Consistent marginals for the spin-5/2 XXZ chain with a field along z

Each site n ∈ ℤ has a spin Sₙ of length 5/2 (ħ = 1), and

H = Σₙ [SˣₙSˣₙ₊₁ + SʸₙSʸₙ₊₁ + 0.5 SᶻₙSᶻₙ₊₁ − 2.5 Sᶻₙ].

Bound the ground-state energy per site, e, by requiring a cluster's density matrix to look translation invariant.

Gaps and percentages come from the printed, rounded numbers.

On S₁S₂S₃, sharing each term equally among its copies gives

K = (1/2) (Sˣ₁Sˣ₂ + Sʸ₁Sʸ₂ + Sˣ₂Sˣ₃ + Sʸ₂Sʸ₃) + (1/4) (Sᶻ₁Sᶻ₂ + Sᶻ₂Sᶻ₃) − (5/6) (Sᶻ₁ + Sᶻ₂ + Sᶻ₃),

whose translates add up to H. The lowest sectors of K begin at −8.066 for total Sᶻ = 3/2 (25 states), −8.3651 for 5/2 (21) and −8.210 for 7/2 (15). So e ≥ −8.366 (bounds are verified and rounded outwards). Averaged over translations, the true state has the same reduced density matrix (marginal) on S₁S₂ and S₂S₃, and minimizing ⟨K⟩ under that condition raises the bound to −7.965. To see what matters, each row below requires one more operator to have the same mean on all its copies in the cluster. Each was picked for its gain and simplicity, from up to 13 tried at that step.

operator | copies' means in the previous optimal density matrix | e ≥ | part of the full gain so far
Sᶻₙ | 1.32, −0.13, 1.32 | −8.007 | 90%
(Sᶻₙ)² | 1.57, 1.87, 1.57 | −7.965 | 100%

The multipliers of these conditions add terms that cancel between translates. Rounded, they give the certificate

K′ = 0.5 (Sˣ₁Sˣ₂ + Sʸ₁Sʸ₂) + 0.5 (Sˣ₂Sˣ₃ + Sʸ₂Sʸ₃) + 0.25 Sᶻ₁Sᶻ₂ + 0.25 Sᶻ₂Sᶻ₃ − 0.4 Sᶻ₁ − 1.7 Sᶻ₂ − 0.4 Sᶻ₃ − 0.15 (Sᶻ₁)² + 0.3 (Sᶻ₂)² − 0.15 (Sᶻ₃)².

The lowest sectors of K′ begin at −7.940 for total Sᶻ = 3/2, −7.9703 for 5/2 and −7.845 for 7/2. So e ≥ −7.971. The last row's −7.965 uses the multipliers before rounding, in a separate certificate.

Matrix-product states of bond dimension χ give e ≤ −7.647 (χ = 2), −7.697 (χ = 4), −7.704 (χ = 8), −7.705 (χ = 16) and −7.706 (χ = 32). The best product state found has −7.292, so the correlation energy is about 0.414. The table's three lower bounds impose no condition, equal means for the terms of H, and equal marginals. The gap from the third to −7.706 is given relative to the correlation energy.

cluster | states | no condition | terms of H | marginals | gap | time
S₁S₂ | 36 | −8.435 | −8.435 | −8.435 | 176% | 0.4 s
S₁S₂S₃ | 216 | −8.366 | −8.007 | −7.965 | 63% | 0.3 s
S₁…S₄ | 1296 | −8.109 | −7.854 | −7.853 | 36% | 7 s

Hence −7.853 ≤ e ≤ −7.706. The lower bound comes from the marginals on S₁…S₄, by a separate certificate that is not printed. On S₁…S₄, operators outside H close 0.7% of the gap left at −7.854.

uncertified mean | optimum on 3 spins | on 4 | trial state
SˣₙSˣₙ₊₁ + SʸₙSʸₙ₊₁ | −5.972 | −6.003 | −5.858
SᶻₙSᶻₙ₊₁ | 0.181 | 0.050 | 0.132
Sᶻₙ | 0.833 | 0.750 | 0.766
(Sᶻₙ)² | 1.722 | 1.650 | 1.707

The optimum has entropy under 0.01 bits on S₁S₂S₃ but 2.04 on S₁S₂, a drop that no translation-invariant state can have. On S₁…S₄ the drop is 2.1 bits.

With coefficient g on O = Sᶻₙ, equal marginals within S₁S₂S₃ and freshly optimized trial states with χ ≤ 16 give:

g | e ≥ | e ≤ | product state | gap | ⟨O⟩ at the optimum | in the trial state
−0.625 | −7.084 | −6.814 | −6.315 | 54% | 0.167 | 0.189
−1.25 | −7.248 | −6.991 | −6.510 | 53% | 0.399 | 0.379
−2.5 | −7.965 | −7.705 | −7.292 | 63% | 0.833 | 0.766
−3.75 | −9.162 | −8.911 | −8.594 | 79% | 1.167 | 1.164
−5 | −10.835 | −10.621 | −10.417 | 105% | 1.500 | 1.574